Ground-state conditions on ⟨X⟩ for the transverse-field Ising ferromagnet on the J₁–J₂ square lattice, J = (−1, −0.8), h = 6

Spins 1/2 with Pauli matrices X, Y, Z sit on the infinite J₁–J₂ square lattice. Its 2D cell has one site (A), and A(1,0) is A shifted by (1,0) cells. Each cell's four bonds form two symmetry classes:
class 1, J₁ = −1: A–A(1,0), A–A(0,1) (first neighbours, making a connected net)
class 2, J₂ = −0.8: A–A(1,1), A–A(1,−1) (second neighbours, making separate nets)
H = Σ J ZᵢZⱼ − h Σ Xᵢ counts each bond once, with h = 6. Bound x, the mean of ⟨X⟩ over the sites, from both sides, for every periodic state that has the least energy per site, e.

Bounds and ranges are rounded outwards (lower ends down, upper ends up). Widths and percentages come from the printed numbers.

Let z₁, z₂ be the means of ⟨ZZ⟩ over each class and x that of ⟨X⟩ over the sites. Then e = −2z₁ − 1.6 z₂ − 6x. A ground state is stationary, ⟨[H, O]⟩ = 0 for any local O. It is also stable, ⟨P†[H, P]⟩ ≥ 0, as no local operator P can lower its energy (Bratteli–Kishimoto–Robinson). Both conditions are linear in the state, so they survive averaging over symmetries.

Call A site 0 and its neighbours A(1,0), A(−1,0), A(0,1), A(0,−1), A(1,1), A(1,−1), A(−1,1), A(−1,−1) sites 1 to 8. Then
  [H, Z₀]/2i = 6Y₀
  [H, Y₀]/2i = −6Z₀ + X₀Z₁ + X₀Z₂ + X₀Z₃ + X₀Z₄ + 0.8 X₀Z₅ + 0.8 X₀Z₆ + 0.8 X₀Z₇ + 0.8 X₀Z₈
For P = aZ₀ + ibY₀, stability reads a²(6x) + 2ab(6) + b²(6x + 4z₁ + 3.2 z₂) ≥ 0 for all real a and b. So x > 0 and, since |⟨ZZ⟩| ≤ 1, the determinant gives 6x² + 7.2 x ≥ 6. That alone proves x ≥ 0.566.
Stationarity of Y₀Z₁, with equivalent strings merged, is
  x + 6⟨Y₀Y₁⟩ − 6z₁ + ⟨X₀Z₁Z₂⟩ + 2⟨X₀Z₁Z₃⟩ + 1.6 ⟨X₀Z₁Z₅⟩ + 1.6 ⟨X₀Z₁Z₇⟩ = 0.

Any state bounds e from above. These repeat a unit along the given cell vectors, perhaps with commuting or disjoint gates on top, so that interval arithmetic can evaluate them on the infinite lattice.
optimized unit | repeated by | e ≤
one unentangled spin | (1,0) (0,1) | −6.1 + 10⁻⁶
one spin with 4 commuting gates exp(−iθSᶻSᶻ), one a bond, in local axes | (1,0) (0,1) | −6.1829
one 16-site cluster | (4,0) (0,4) | −6.1536
one 16-site cluster joined by three 4-site gates | (4,0) (0,4) | −6.1779

The matrix ⟨P†Q⟩ over any list of operators is positive semidefinite in every state. A ground state averaged over symmetries keeps its energy, so entries can be equated under translations and 8 point operations, and many vanish or coincide by spin symmetries and time reversal. Optimizing over the remaining entries, or moments, is a semidefinite program, whose dual certificate is verified in interval arithmetic. The list is centred on A, with 1 included, and reach is the sum of an operator's sites' distances from the centre, in bonds. This positivity uses X, Y, Z to reach 2 (75); H's own bond strings to reach 2 (20); other Pauli strings on bonds to reach 1 (64); products of spins two steps apart to reach 2 (288). Stability uses X, Y, Z to reach 2 (75); bond strings to reach 1 (72). The equations come from those short products O of two listed operators whose commutator needs no new moment. Each row minimizes and maximizes x, and also e where no trial energy is assumed.
row | constraints | moments | equations | x | width, of the possible 2 | e | seconds for x
1 | positivity, and e at most the unentangled state's | 1070 | 0 | 0.702 to 0.996 | 15% | ≥ −6.2318 | 6
2 | positivity, and e at most the best trial state's | 1070 | 0 | 0.782 to 0.976 | 9.7% | ≥ −6.2318 | 7
3 | positivity and stationarity, with no trial state | 1070 | 23 | −0.985 to 0.959 | 97% | −6.2309 to 6.1138 | 5
4 | row 3, and stability for P on one site | 1070 | 23 | 0.803 to 0.959 | 7.8% | −6.2309 to −6.0092 | 8
5 | row 3, and stability for sums of one-site operators | 1122 | 32 | 0.838 to 0.955 | 5.9% | −6.2263 to −6.1425 | 9
6 | row 5, with bond strings in those sums | 1488 | 95 | 0.875 to 0.954 | 4.0% | −6.2251 to −6.1862 | 15
7 | row 6 without stationarity | 1488 | 0 | 0.869 to 0.957 | 4.4% | −6.2301 to −6.1826 | 14
8 | row 6, and e at most the best trial state's | 1488 | 95 | 0.875 to 0.954 | 4.0% | ≥ −6.2251 | 16
9 | row 8 with longer lists | 3594 | 195 | 0.884 to 0.949 | 3.3% | ≥ −6.2122 | 110

Row 9 takes X, Y, Z to reach 4 (243); H's own bond strings to reach 4 (72); other Pauli strings on bonds to reach 2 (160) for positivity and X, Y, Z to reach 3 (147) for stability. The trial energy alone (row 2) leaves a window of 0.194, stability and stationarity alone (row 6) leave 0.079, and together (row 8) they leave 0.079. With no wavefunction at all, the conditions prove e ≤ −6.1862, which beats every trial state here.

The rows' certificates aren't printed. Row 9 gives the best lower bound on e, and row 6 the best upper one. So −6.2122 ≤ e ≤ −6.1862, which is 0.0862 to 0.1122 below the unentangled state's −6.1. Quantum Monte Carlo on 900 sites at temperature 1/10 gives an uncertified −6.2032 ± 0.0023.
The result is 0.884 ≤ x ≤ 0.949, from row 9. The unentangled state has 0.833, which is ruled out, and the best trial state has 0.903. Row 8 also bounds other symmetry-averaged means:
mean | proved range
z₁ | 0.144 to 0.273
z₂ | 0.114 to 0.257
ZZ on A–A(2,0) (2 steps apart) | 0.044 to 0.220
ZZ on A–A(2,1) (2 steps apart) | 0.036 to 0.216
ZZ on A–A(3,0) (3 steps apart) | −0.012 to 0.217
ZZ on A–A(3,1) (3 steps apart) | −0.009 to 0.213

At other fields, row 6 needs no trial state to give:
h | x | e | width of e's range, relative to its lower end
2 | 0.279 to 0.731 | −3.8792 to −2.4703 | 36%
4 | 0.570 to 0.877 | −4.7358 to −4.2994 | 9.2%
8 | 0.976 to 0.979 | −8.1324 to −8.1296 | 0.034%
10 | 0.987 to 0.989 | −10.0986 to −10.0980 | 0.0059%
14 | 0.994 to 0.995 | −14.0663 to −14.0659 | 0.0028%